Weighted cluster bounds for the pair-hopping model on the plaquette ladder at n = 1

Spin-½ electrons move on an infinite one-dimensional lattice with sites A, B, C and D in each cell. Each cell's bonds, with the far end's cell offset in brackets, are of three types:
  α (in plaquettes): A–B, C–D, with t = 1, W = −1
  β (in plaquettes): A–C, B–D, with t = 1, W = −1
  γ (between plaquettes): B–A(1), D–C(1), with t = 0.3, W = −0.09
Each site has three bonds.

  H = Σ_bonds [−t T_ij − W P_ij],

with T_ij = Σ_σ (c†_iσ c_jσ + h.c.) and P_ij = c†_i↑ c†_i↓ c_j↓ c_j↑ + h.c. There is n = 1 electron per site, and e is the ground-state energy per site. How well do clusters of 2 to 8 sites bound e from below?

Bounds are rounded outwards (lower ones down, upper ones up), and levels are rounded down unless marked “about”. Unless stated otherwise, gaps and percentages come from the printed numbers.

Single bonds. First write H as a sum of two-site operators h.
  α, 2 per cell: h = −T_12 + P_12. With N = 0 to 4 electrons the lowest levels are 0, −1, 0.5 − 0.5√17 ≥ −1.5616, −1 and 0.
  β, 2 per cell: the same h as α.
  γ, 2 per cell: h = −0.3 T_12 + 0.09 P_12. The levels are 0, −0.3, 0.045 − 0.015√1609 ≥ −0.5567, −0.3 and 0.
The minima add, so e ≥ [2 × (−1.5616) + 2 × (−1.5616) + 2 × (−0.5567)]/4 ≥ −1.8400.

Upper bounds come from trial states. Uncorrelated sites, filled at random, have energy 0. A Hartree–Fock state with no appreciable local spins and about equal densities on all sites gives e ≤ −1.0319. Matrix-product states of bond dimension 16, 40 and 100 give e ≤ −1.1447, −1.1483 and −1.1484. A gap is the distance from a lower bound to −1.1484, relative to the energy 1.1484 gained over the uncorrelated sites.

Anderson's clusters. Averaging a ground state over the lattice's symmetries keeps its energy and gives equivalent terms equal means. All sites are equivalent. So if a cluster operator h has the same total coefficient, for each type of term, as one cell of H, then 4e = ⟨h⟩, which is at least the lowest level λ of h over all sectors of particle number and Sᶻ. Particle–hole symmetry makes a chemical potential unnecessary. A cluster's means refer to the lowest state of h, or to a mixture if there are several. Several clusters (I, II, …) may share h, and then their λ add. In equal sharing, each of them counts once for every symmetric copy that it has per cell. The table gives the lower bound on e when each total is shared equally, and when the shares are optimized. Sites are named by position, so B1 is site B of cell 1.
row | sites | shape | bonds | largest sector | equal weights | optimized | gap | seconds
(a) | A0 B0 C0; B0 D0 A1 | path; path | 1α 1β; 1β 1γ | 9 | −1.4548 | −1.4447 | 26% | <0.1
(b) | A0 B0 D0 A1 | star | 1α 1β 1γ | 36 | −1.2913 | −1.2913 | 12% | <0.1
(c) | A0 B0 C0 D0 A1 | 4-ring, one dangling site | 2α 2β 1γ | 100 | −1.2088 | −1.1922 | 3.8% | 0.1
(d) | A0 B0 C0 D0 A1 C1 | two 4-rings | 2α 3β 2γ | 400 | −1.2222 | −1.1648 | 1.4% | 0.5
(e) | A0 B0 C0 D0 A1 B1 C1 | two 4-rings, one dangling site | 3α 3β 2γ | 1225 | −1.1951 | −1.1641 | 1.4% | 2
(f) | A0 B0 C0 D0 A1 B1 C1 D1 | three 4-rings | 4α 4β 2γ | 4900 | −1.1651 | −1.1605 | 1.1% | 4
With equal weights (d) loses to some smaller cluster. Optimized, (d) with 6 sites beats every equal-weight row.

Number the sites as listed, from 1. Row (a) has bonds α 12, β 13 in I and β 12, γ 13 in II. Its optimized weights round to
  h on I = −2 T_12 − 1.32 T_13 + 2 P_12 + 1.25 P_13.
  h on II = −0.68 T_12 − 0.6 T_13 + 0.75 P_12 + 0.18 P_13.
With 0, 1, 2, … electrons the lowest levels are about 0.00, −2.40, −4.135, −4.00, −4.135, −2.40, 0.00 on I; 0.00, −0.91, −1.643, −1.604, −1.643, −0.91, 0.00 on II. The proved minima give e ≥ [−4.1353 − 1.6433]/4 ≥ −1.4447.

Row (c) has bonds α 12 34, β 13 24, γ 25. Its optimized weights round to
  h = −1.49 T_12 − 0.51 T_34 − 0.51 T_13 − 1.49 T_24 − 0.6 T_25 + 1.69 P_12 + 0.31 P_34 + 0.31 P_13 + 1.69 P_24 + 0.18 P_25.
The levels are about 0.00, −2.30, −4.09, −4.39, −4.769, −4.760, −4.769, −4.39, −4.09, −2.30, 0.00. The proved minimum gives e ≥ −4.7686/4 ≥ −1.1922.

Row (d) has bonds α 12 34, β 13 24 56, γ 25 46. Its optimized weights round to
  h = −2(T_12 + T_34)/2 − 0.559 T_13 − 1.409 T_24 − 0.032 T_56 − 0.6(T_25 + T_46)/2 + 2(P_12 + P_34)/2 + 0.444 P_13 + 1.559 P_24 − 0.003 P_56 + 0.18(P_25 + P_46)/2.
The levels are about 0.00, −2.10, −3.76, −4.03, −4.636, −4.650, −4.659, −4.650, −4.636, −4.03, −3.76, −2.10, 0.00. The proved minimum gives e ≥ −4.6594/4 ≥ −1.1649. A separate certificate, not shown, has less rounded coefficients, and its own minimum over all particle numbers gives −1.1648.

Row (f) has bonds α 12 34 56 78, β 13 24 57 68, γ 25 47. In its certificate, h is the sum over rows of the coefficient times the average of the operators.
operators | equal share | mean at equal shares (uncertified) | optimized coefficient, rounded
T_ij on β bonds, total −2:
  T_13, T_68 | 1/2 | 1.05 | −0.41
  T_24, T_57 | 1/2 | 0.93 | −1.59
P_ij on β bonds, total 2:
  P_13, P_68 | 1/2 | −0.10 | 0.23
  P_24, P_57 | 1/2 | −0.14 | 1.77
The terms that leave no choice add −2(T_12 + T_34 + T_56 + T_78)/4 − 0.6(T_25 + T_47)/2 + 2(P_12 + P_34 + P_56 + P_78)/4 + 0.18(P_25 + P_47)/2.
The levels are about 0.00, −1.32, −2.50, −3.23, −3.88, −4.11, −4.30, −4.40, −4.642, −4.40, −4.30, −4.11, −3.88, −3.23, −2.50, −1.32, 0.00. The proved minimum gives e ≥ −4.6418/4 ≥ −1.1605. Equal weights let ⟨T_13⟩ exceed ⟨T_24⟩ by 0.12, and the optimum brings both to about 0.99.

Reweighting (f) gains 0.0046, or 28% of its gap at equal weights. By the unrounded bounds of separate runs, reweighting only T_ij gives 19% of that gain and only P_ij gives 4%.

The gap 0.0121 of (f) splits among the terms of H by the difference of their uncertified means:
term | coefficient per site | mean in the bound | in the best trial state | part of the gap
T_ij on α bonds | −0.5 | 0.96752 | 0.97510 | −0.0038
T_ij on β bonds | −0.5 | 0.99058 | 0.99190 | −0.0007
T_ij on γ bonds | −0.15 | 0.34947 | 0.20955 | 0.0210
P_ij on α bonds | 0.5 | −0.13523 | −0.13550 | −0.0001
P_ij on β bonds | 0.5 | −0.12267 | −0.13124 | −0.0043
P_ij on γ bonds | 0.045 | −0.00055 | −0.00317 | −0.0001
These approximate parts add up to 0.0120.

Result: −1.1605 ≤ e ≤ −1.1484, a gap of 1.1%. The lower bound comes from row (f), as worked above. The best mean-field energy found, −1.0319, is too high by 0.1165 to 0.1286.